Freezing one spin at a time: a lower bound for a C₁₂H₁₂ dianion with one hexagon in the Hubbard model

The neutral parent is C₁₂H₁₂, with the SMILES [CH2]c1ccc(C=C)c([CH2])c1C=C. Its 12 carbons, numbered in that order, have one π orbital each, and the 12 bonds are 1–2–…–7, 8–9, 10–11–12, 2–10, 5–8 and 8–10. The Hamiltonian is H = −t Σ hᵢⱼ + U Σ nᵢ↑nᵢ↓, where hᵢⱼ = Σσ (c†ᵢσ cⱼσ + h.c.) hops along a bond. Here t = 1 and U = 2, so energies are in units of t.

We bound E₀, the lowest energy of this finite lattice model with 14 π electrons, from below using only 12×12 matrices.

Bounds are rounded outwards (lower ones down, upper ones up), unless marked “about”. Gaps and percentages come from the printed numbers.

The Hückel levels are ±2.3514, ±1.6830, ±1.4142, ±1, ±0.7991 and 0 (twice), so 14 free electrons close a shell below a gap of 0.7991. Minimizing the one-body part and the interaction separately gives about −10.50. From above, the best determinant found, which breaks spin symmetry with |n↑ − n↓| up to 0.28, gives −6.237 and a Lanczos vector of spin 0 over 627,264 determinants gives E₀ ≤ −7.030, a correlation energy of 0.793.

Every multiplet has a state with seven electrons of each spin. Write H = H↑ + H↓, where H↑ has the up spins' one-body terms and half of the interaction. The down electrons don't move in H↑ (a Falicov–Kimball model), so its minimum is found by freezing them on seven atoms, raising those by 1, and filling the lowest seven levels. H↓ has the same minimum. There are 792 patterns, and all were bounded in interval arithmetic in 0.06 s. These are the lowest eight and the highest two. A bond is cut if just one of its ends holds a frozen electron.

frozen on | equivalent patterns | bonds cut | moving electrons there | energy ≥
{2, 4, 5, 6, 8, 10, 11} | 1 | 6 | 2.97 | −3.9297
{2, 3, 4, 5, 6, 8, 11} | 1 | 7 | 2.99 | −3.9255
{2, 3, 4, 6, 8, 10, 11} | 1 | 7 | 3.00 | −3.9159
{2, 4, 5, 6, 7, 8, 11} | 1 | 8 | 3.04 | −3.9072
{2, 4, 5, 6, 8, 11, 12} | 1 | 8 | 3.04 | −3.8981
{2, 4, 6, 7, 8, 10, 11} | 1 | 8 | 3.05 | −3.8915
{2, 3, 4, 6, 7, 8, 11} | 1 | 9 | 3.07 | −3.8861
{2, 3, 4, 6, 8, 11, 12} | 1 | 9 | 3.06 | −3.8837
{1, 5, 8, 9, 10, 11, 12} | 1 | 4 | not unique | −3.1806
{1, 2, 8, 9, 10, 11, 12} | 1 | 2 | not unique | −3.1672

With {2, 4, 5, 6, 8, 10, 11} frozen, the filled levels are −1.585, −1, −0.877, −0.618, −0.395, 0.242 and 0.304, and the next is 1.459. Before rounding, the filled levels add up to the table's first energy, so E₀ ≥ 2×(−3.9297) = −7.8594. That closes 76% of the distance from −10.50 to the upper bound and leaves 105% of the correlation energy.

Nothing yet makes the frozen and the moving electrons share one density, as the two spins do at Sᶻ = 0 in any multiplet. Adding Σ wᵢ(nᵢ↑ − nᵢ↓) to H↑ and subtracting it from H↓ leaves H unchanged, and keeps the halves mirror images. A moving electron now pays wᵢ and a frozen one −wᵢ. The table gives densities per spin and atom for the pattern above, each rounded on its own, and tuned values of w, with w₁ = 0.

atom | frozen | moving | trial state | w
1 | 0 | 0.86 | 0.64 | 0
2 | 1 | 0.38 | 0.55 | −0.18
3 | 0 | 0.74 | 0.59 | −0.11
4 | 1 | 0.37 | 0.54 | −0.15
5 | 1 | 0.56 | 0.60 | −0.12
6 | 1 | 0.34 | 0.54 | −0.16
7 | 0 | 0.79 | 0.58 | −0.07
8 | 1 | 0.39 | 0.55 | −0.18
9 | 0 | 0.85 | 0.65 | −0.01
10 | 1 | 0.58 | 0.62 | −0.11
11 | 1 | 0.35 | 0.55 | −0.16
12 | 0 | 0.80 | 0.60 | −0.05

lowest patterns now | bonds cut | filled levels' sum ≥ | Σw over the pattern | energy ≥
{2, 4, 5, 7, 9, 11, 12} | 9 | −4.3335 | −0.74 | −3.5935
{2, 4, 5, 7, 8, 10, 12} | 8 | −4.4531 | −0.86 | −3.5931
{1, 2, 4, 5, 7, 9, 11} | 9 | −4.2782 | −0.69 | −3.5882
{2, 3, 5, 7, 8, 10, 12} | 8 | −4.4077 | −0.82 | −3.5877
{1, 2, 4, 6, 7, 9, 11} | 8 | −4.3157 | −0.73 | −3.5857
{2, 4, 5, 7, 8, 11, 12} | 9 | −4.4956 | −0.91 | −3.5856

So E₀ ≥ 2×(−3.5935) = −7.1870, and the gap shrinks by 81%, to 20% of the correlation energy. For other U and electron numbers N the same steps give:

U | N | a lowest pattern at w = 0 | bonds cut | E₀ ≥ | with tuned w | E₀ ≤ (determinant)
−4 | 14 | {1, 3, 5, 7, 9, 10, 12} | 12 | −35.879 | −35.305 | −33.539
0.5 | 14 | {2, 3, 4, 5, 6, 8, 11} | 7 | −12.697 | −12.492 | −12.419
4 | 14 | {2, 4, 5, 6, 8, 10, 11} | 6 | −2.388 | −1.378 | 0.775
8 | 14 | {2, 4, 5, 6, 8, 10, 11} | 6 | 7.019 | 8.167 | 11.007
16 | 14 | {2, 4, 5, 6, 8, 10, 11} | 6 | 24.003 | 24.992 | 27.791
2 | 12 | {1, 3, 5, 7, 8, 11} | 10 | −10.169 | −10.169 | −9.060
2 | 16 | {2, 3, 4, 5, 8, 10, 11, 12} | 3 | −3.770 | −3.086 | −2.180